Local-energy lower bounds in the M = 0⁻ sector of charges −1, −1, +3 with masses 4, 1, ∞ in a plane

Particles 1, 2 and 3 have charges −1, −1, +3 and masses 4, 1, ∞, and move in a continuous plane, with 1/r potentials. With ħ = 1,
H = p₁²/8 + p₂²/2 − 3/r₁ − 3/r₂ + 1/r₁₂,
where r₁ and r₂ are measured from particle 3.
The M = 0⁻ sector has angular momentum 0 and odd parity under reflection. It has no s orbitals, so its continuum starts at E∞ = −8, the 2p energy of the pair (1, 3). Bound the bottom E₁ of its spectrum from below without knowing any higher level, with gaps relative to the binding energy B = E∞ − E₁.

Bounds and the final range are rounded outwards (lower ends down, upper ends up). Gaps come from the printed numbers.

Barta's inequality. Every function of the sector is A times a function of r₁, r₂, r₁₂, with A = x₁y₂ − y₁x₂. Take φ = N exp(−S) with N = A, which needn't be normalizable. Writing ψ = φf gives ⟨H⟩ = ∫ |φ|² Σᵢ|∇ᵢf|²/(2mᵢ) + ⟨Hφ/φ⟩, so E₁ is at least the infimum of the local energy Hφ/φ = V + Σᵢ(ΔᵢS − |∇ᵢS|² + 2∇ᵢS·∇ᵢN/N)/(2mᵢ), as the kinetic energy annihilates N. The poles of the potential V cancel if S's slope in each distance is exactly that pair's reduced mass times its attraction, divided by ½ (in a plane) plus the order of N's zero where that pair meets, here 4 × 3/1.5, 1 × 3/1.5 and −0.8 × 1/1.5. That gives S₀ = 8r₁ + 2r₂ − (8/15)r₁₂ and, with θᵢ the angle at particle i,
Hφ/φ = −458/45 + (16/15) cos θ₁ + (16/15) cos θ₂.
This is least on a straight line, since a stationary triangle would need all three cosines' coefficients to share a strict sign. With particle 1, 2 or 3 in the middle it is −458/45, −458/45 or −362/45, so E₁ ≥ −458/45. Dropping the repulsion gives −10, which is better. From above, 140 Hylleraas terms give E₁ ≤ −8.92131, which sets the scale B ≈ 0.9213.

Cubic corrections. Take S = S₀ + P/(ℓ² + r₁² + r₂²) with ℓ = 0.6, where the cubic P leaves those slopes unchanged wherever two particles meet. Hφ/φ is concave in P, so the best P solves a convex problem. Its terms were dropped one at a time, always the one least missed on a sample of triangles. The table admits them in the reverse order, and gives the best bound so far:
term added | E₁ ≥ | gap/B
r₂(r₁² − r₁₂²) | −458/45 | 1.4
r₂² | −458/45 | 1.4
r₁³ | −9.632 | 0.77
r₂³ | −9.496 | 0.62
[r₁r₂(r₁ + r₂ − r₁₂) + r₁₂(r₁² + r₂²)/2] | −9.361 | 0.48
r₁(r₂² − r₁₂²) | −9.347 | 0.46
r₁₂³ | −9.177 | 0.28
r₁² | −9.078 | 0.17
r₁₂² | −9.061 | 0.15
r₁₂(r₁² − r₂²) | −9.061 | 0.15
With all the terms, ℓ = 0.3 gives −9.067, ℓ = 1 gives −9.096 and ℓ = 3 gives −9.237.

Certificates. Clearing denominators turns Hφ/φ − E into a polynomial of degree 11, and its Bernstein coefficients are checked to be nonnegative on boxes of size and shape that cover all triangles, however large. With P's coefficients rounded, which can cost a little,
P = 0.14r₂² − 0.74r₁³ − 0.29r₂(r₁² − r₁₂²) proves E₁ ≥ −9.638;
P = 0.249r₂² − 0.563r₁³ − 0.401r₂³ − 0.307r₂(r₁² − r₁₂²) + 0.146[r₁r₂(r₁ + r₂ − r₁₂) + r₁₂(r₁² + r₂²)/2] proves E₁ ≥ −9.362;
P = 0.386r₁² + 0.2r₂² − 0.886r₁³ − 0.503r₂³ − 0.21r₁₂³ − 0.242r₁(r₂² − r₁₂²) − 0.482r₂(r₁² − r₁₂²) + 0.423[r₁r₂(r₁ + r₂ − r₁₂) + r₁₂(r₁² + r₂²)/2] proves E₁ ≥ −9.078. On a few triangles, the local energy of S₀ compares as follows with that for the last P, whose three parts use the unrounded slopes:
r₁, r₂, r₁₂ | Hφ/φ for S₀ | S's three slopes | V | terms linear in S | quadratic term | Hφ/φ
0.2, 0.4, 0.2 | −10.18 | 8.08, 1.91, −0.391 | −17.50 | 18.60 | −10.12 | −9.02
0.2, 0.4, 0.4 | −8.98 | 8.08, 1.99, −0.354 | −20.00 | 20.74 | −9.42 | −8.68
0.2, 0.4, 0.6 | −8.04 | 8.11, 2.15, −0.406 | −20.8333 | 21.8465 | −8.9389 | −7.9257
0.2, 1, 0.8 | −10.18 | 8.05, 1.59, −0.118 | −16.75 | 17.18 | −9.42 | −8.99
0.4, 0.2, 0.2 | −10.18 | 7.79, 2.05, −0.425 | −17.50 | 18.48 | −9.85 | −8.87
0.4, 0.6, 0.8 | −8.51 | 7.87, 1.96, −0.280 | −11.250 | 11.208 | −8.853 | −8.895
0.4, 2, 2 | −9.03 | 8.00, 1.49, −0.0323 | −8.500 | 8.536 | −9.063 | −9.027
1, 0.4, 0.8 | −9.52 | 7.21, 2.16, −0.291 | −9.250 | 9.967 | −8.604 | −7.887

What holds the cubic bound down at ℓ = 0.6. The dual optimum (uncertified) is a distribution over the triangles where Hφ/φ is least. Each row merges nearby triangles and shows the heaviest:
weight | r₁, r₂, r₁₂
62% | 0.30, 0.97, 1.10
16% | 0.079, 0.643, 0.564 (flat)
10% | infinitely large, as 1.00 : 0.61 : 0.39 (flat)
9% | infinitely large, as 0.05 : 1.00 : 1.00
2% | 0.314, ≈ 0, 0.314 (flat)
1% | all others

Higher degrees. Take S = S₀ + P/(ℓ² + r₁² + r₂²)ⁿ, with P of degree 2n + 1 and ℓ from a coarse scan:
n | coefficients | ℓ | E₁ ≥ | gap/B | seconds
1 | 10 | 0.6 | −9.061 | 0.15 | 2
2 | 40 | 0.6 | −8.9357 | 0.016 | 8
3 | 98 | 0.4 | −8.9239 | 0.0028 | 70
So −8.9239 ≤ E₁ ≤ −8.92131. The binding energy lies between 0.92131 and 0.92390.